Building a superpotential for the Lennard-Jones (12,6) potential, one function at a time

In the continuum in three dimensions, H = −∇² + V(r) (ħ = 1, mass ½), with V(r) = 30(1/r¹² − 2/r⁶). Bound the lowest level E with ℓ = 0 and with ℓ = 1 by factorizing H. Errors are relative to the binding energy.

Bounds are rounded outwards (lower ones down, upper ones up). Errors come from the printed numbers, unless stated otherwise.

For ℓ = 0 and any φ(r), let A = d/dr − 1/r + φ. On reduced radial functions H = A†A + L, where L = V + φ′ + 2φ/r − φ², so E ≥ inf L (Barta), as A†A ≥ 0. If the solution of Au = 0 has a finite norm and energy, it gives the upper bound ⟨L⟩. Maximizing inf L is a convex problem. Of 31 candidate terms, each step adds the one that does best and can be rounded and proved in interval arithmetic, with near ties going to the shorter formula. A few of the others, picked by rank, are compared with it, using unrounded and uncertified optima. The tables give each step's bounds, L at a few radii, and the time to round and prove the lower bound. Errors are measured from the middle of the node count's interval.

1. Alone, r e^(−4r²) leaves an error of 248%. Using 1/r⁶ instead would make it 1.1 times as large, and using 1/r⁵ instead would make it 1.2 times as large. With φ = −121r e^(−4r²), L = 30/r¹² − 60/r⁶ − 363e^(−4r²) + 968r²e^(−4r²) − 14641r²e^(−8r²) ≥ −24, tightest at r ≈ 0.99.
2. Adding r/(4 + r²) removes 91% of the error. That gain would be 99.8% as large with r e^(−0.5r), 96% with 1/√r and 26% with 1/r⁶. With φ = −225r e^(−4r²) + 10.8r/(4 + r²), L = 30/r¹² − 60/r⁶ + 32.4/(4 + r²) − 138.24r²/(4 + r²)² − 675e^(−4r²) + 1800r²e^(−4r²) + 4860r²e^(−4r²)/(4 + r²) − 50625r²e^(−8r²) ≥ −8.39, tightest at r ≈ 1.3.
3. Adding 1/r⁶ removes 58% of the error. That gain would be 47% as large with 1/r⁵, 20% with 1/r³ and 14% with r/√(0.25 + r²). With φ = −107r e^(−4r²) + 12.6r/(4 + r²) − 2.67/r⁶, L = 22.8711/r¹² + 10.68/r⁷ − 60/r⁶ + 67.284/(r⁵(4 + r²)) + 37.8/(4 + r²) − 183.96r²/(4 + r²)² − 571.38e^(−4r²)/r⁵ − 321e^(−4r²) + 856r²e^(−4r²) + 2696.4r²e^(−4r²)/(4 + r²) − 11449r²e^(−8r²) ≥ −7.52, tightest at r ≈ 0.97, 1.3 and 2.3.

A validated node count gives −6.891 < E < −6.890.
step | lower | error | upper | error | L(0.9) | L(1) | L(1.2) | L(1.5) | L(2) | time
1 | −24 | 248% | u ∉ L² | – | −8.4 | −23.8 | −13.7 | −4.8 | −0.9 | 10 ms
2 | −8.39 | 22% | ∞ | – | −4.96 | −7.62 | −8.13 | −7.18 | −5.52 | 30 ms
3 | −7.52 | 9.1% | −6.75 | 2.0% | −4.24 | −7.42 | −7.35 | −7.29 | −7.36 | 30 ms

Refitting without one term multiplies the final unrounded error by 2.5 (r e^(−4r²)), 22 (r/(4 + r²)) and 2.4 (1/r⁶). At step 3 the dual optimum (uncertified), the lowest-energy distribution that these terms can't rule out, puts probabilities 0.338, 0.434 and 0.228 at r ≈ 0.978, 1.31 and 2.29. Its ⟨r⟩ ≈ 1.42 and ⟨V⟩ ≈ −14.7 compare with the true 1.28 and −14.0.

For ℓ = 1, L = V + φ′ + 4φ/r − φ².

1. Alone, r e^(−0.04r²) leaves an error of 338%. Using r/(25 + r²) instead would make it about the same, and using r e^(−0.2r) instead would make it about the same. With φ = 2r e^(−0.04r²), L = 30/r¹² − 60/r⁶ + 10e^(−0.04r²) − 0.16r²e^(−0.04r²) − 4r²e^(−0.08r²) ≥ −24.3, tightest at r ≈ 1.0.
2. Adding r e^(−4r²) removes 59% of the error. That gain would be 82% as large with 1/r⁶. With φ = 1.96r e^(−0.04r²) − 153r e^(−4r²), L = 30/r¹² − 60/r⁶ + 9.8e^(−0.04r²) − 0.1568r²e^(−0.04r²) − 3.8416r²e^(−0.08r²) − 765e^(−4r²) + 1224r²e^(−4r²) + 599.76r²e^(−4.04r²) − 23409r²e^(−8r²) ≥ −13.3, tightest at r ≈ 0.99 and 3.9.
3. Adding r e^(−0.5r) removes 84% of the error. That gain would be about as large with r e^(−0.25r²). The term r e^(−0.04r²) drops out. With φ = −208r e^(−4r²) + 4.76r e^(−0.5r), L = 30/r¹² − 60/r⁶ + 23.8e^(−0.5r) − 2.38r e^(−0.5r) − 22.6576r²e^(−r) − 1040e^(−4r²) + 1664r²e^(−4r²) + 1980.16r²e^(−r(0.5 + 4r)) − 43264r²e^(−8r²) ≥ −6.79, tightest at r ≈ 0.97, 1.3 and 2.6.

A validated node count gives −5.554 < E < −5.553.
step | lower | error | upper | error | L(0.9) | L(1) | L(1.2) | L(1.6) | L(2) | time
1 | −24.3 | 338% | u ∉ L² | – | −0.2 | −24.2 | −12.6 | −3.2 | −4.6 | 10 ms
2 | −13.3 | 139% | u ∉ L² | – | −2.03 | −13.17 | −7.24 | −2.87 | −4.27 | 30 ms
3 | −6.79 | 22% | u ∉ L² | – | −1.97 | −6.43 | −6.48 | −6.00 | −6.19 | 30 ms

At step 3 the dual optimum (uncertified), the lowest-energy distribution that these terms can't rule out, puts probabilities 0.2755, 0.6316 and 0.0929 at r ≈ 0.963, 1.31 and 2.59. Its ⟨r⟩ ≈ 1.33 and ⟨V⟩ ≈ −14.5 compare with the true 1.30 and −13.5.